Certified correlations of a spin-(½, ½, 1, ½) Heisenberg strip with four sites and one square per cell

Each cell n ∈ ℤ has spins aₙ, bₙ, cₙ and dₙ of lengths ½, ½, 1 and ½ (ħ = 1), and

H = Σₙ [aₙ·bₙ + cₙ·dₙ + aₙ·cₙ + bₙ·dₙ + cₙ·aₙ₊₁].

Bound the mean of O = cₙ·aₙ₊₁, averaged over n, in every ground state, and then other correlations.

Bounds, including those on probabilities, are rounded outwards (lower ones down, upper ones up). Widths and probabilities come from the printed bounds.

The spectrum of O runs from −1 to 0.5. A matrix-product state of bond dimension χ = 48 has energy at most U = −2.8644 per cell. A ground state of H is a trial state for H + tΣₙO, so if that operator's energy is at least L(t), then t⟨O⟩ ≥ L(t) − U.

For t = 1, that operator is the sum of the translates of

K = a₂·b₂ + c₁·d₁ + a₂·c₂ + b₁·d₁ + 2 c₁·a₂.

The lowest sectors of K begin at −3.095 for total spin 0, −3.348 for 1 and −3.7142 for 2. So ⟨O⟩ ≥ (−3.715 + 2.8644)/1 ≥ −0.851.

For t = −1, take

K = a₁·b₁ + c₁·d₁ + a₁·c₁ + b₁·d₁.

The cluster also holds a₂, which this operator leaves free but the sectors count. For total spin 0, with a₁ + b₁ and a₁ + b₁ + c₁ of lengths (1, 0), (0, 1) or (1, 1), the matrix is [[−3/4, −1/4, √2/4], [−1/4, −7/4, −3√2/4], [√2/4, −3√2/4, −1]]. The sectors of K begin at −2.5 for total spin 0, −2.5 for 1, −1 for 2 and 1.5 for 3. So ⟨O⟩ ≤ (−2.5 + 2.8644)/(−1) ≤ −0.364.

Averaged over translations, any state's density matrix on the consecutive sites a₁, b₁, c₁, d₁, a₂, b₂, c₂, d₂, a₃, b₃ (written a₁…b₃) has equal marginals on its first and last six spins. Minimizing the energy over all such matrices, at round values of t picked with hindsight from the optimization below, gives:

t | L(t) | ⟨O⟩
−1 | −2.501 | ≤ −0.363
−0.5 | −2.625 | ≤ −0.478
−0.2 | −2.7722 | ≤ −0.461
0.2 | −3.0252 | ≥ −0.804
0.5 | −3.244 | ≥ −0.760
1 | −3.646 | ≥ −0.782

With t optimized for each side, and shown rounded, the interval closes as follows. Each row rests on separate certificates, which are not printed. At infinite t, H drops out, which leaves a bound on O alone, such as an end of its spectrum. Widths are fractions of the operator's spectral range.

best cluster tried of each length, by L(0) | L(0) | best t (lower, upper) | ⟨O⟩ | width | time
a₁…a₂ | −3.415 | ∞, −1.0 | −1 to −0.364 | 42% | 0.08 s
b₁…c₂ | −2.942 | 0.934, −0.604 | −0.836 to −0.402 | 29% | 0.2 s
b₁…d₂ | −2.914 | 0.68, −0.464 | −0.807 to −0.444 | 24% | 0.2 s
b₁…a₃ | −2.912 | 0.69, −0.45 | −0.805 to −0.448 | 24% | 0.4 s
c₁…c₃ | −2.896 | 0.495, −0.378 | −0.756 to −0.464 | 19% | 1 s
a₁…b₃ | −2.893 | 0.489, −0.3559 | −0.759 to −0.490 | 18% | 2 s

Without any U, a₁…b₃ allows −1 to 0.5; with U = −1.99999 (χ = 1), −1 to 0.415; with U = −2.637 (χ = 2), −0.943 to −0.138; with U = −2.858 (χ = 4), −0.772 to −0.472. Taking the best of all these bounds on each side gives −0.756 ≤ ⟨O⟩ ≤ −0.490.

The same method bounds other means. The last two columns, from the density matrix that gives L(0) and from the trial state, are uncertified.

operator | spectral range | proved on a₁…b₃ | width | at L(0) | trial state
aₙ·bₙ | 1 | −0.448 to −0.257 | 19% | −0.355 | −0.364
cₙ·dₙ | 1.5 | −0.881 to −0.640 | 16% | −0.774 | −0.781
aₙ·cₙ | 1.5 | −0.795 to −0.554 | 16% | −0.684 | −0.670
bₙ·dₙ | 1 | −0.547 to −0.331 | 22% | −0.444 | −0.441
cₙ·aₙ₊₁ | 1.5 | −0.759 to −0.490 | 18% | −0.635 | −0.608
bₙ·cₙ | 1.5 | 0.421 to 0.499 | 5.2% | 0.477 | 0.481
dₙ·aₙ₊₁ | 1 | 0.128 to 0.225 | 9.7% | 0.186 | 0.176
dₙ·bₙ₊₁ | 1 | −0.256 to −0.049 | 21% | −0.150 | −0.144
aₙ·dₙ | 1 | 0.192 to 0.248 | 5.6% | 0.229 | 0.225

These averages over n have consequences, such as the following. The spins aₙ and bₙ are entangled for at least some n, as −0.257 < −0.25, the limit for separable states, and form a singlet with mean probability 50.7 to 69.8%. The spins cₙ and dₙ are entangled for at least some n, as −0.64 < −0.5. The spins aₙ and cₙ are entangled for at least some n, as −0.554 < −0.5. The spins bₙ and dₙ are entangled for at least some n, as −0.331 < −0.25, and form a singlet with mean probability 58.1 to 79.7%.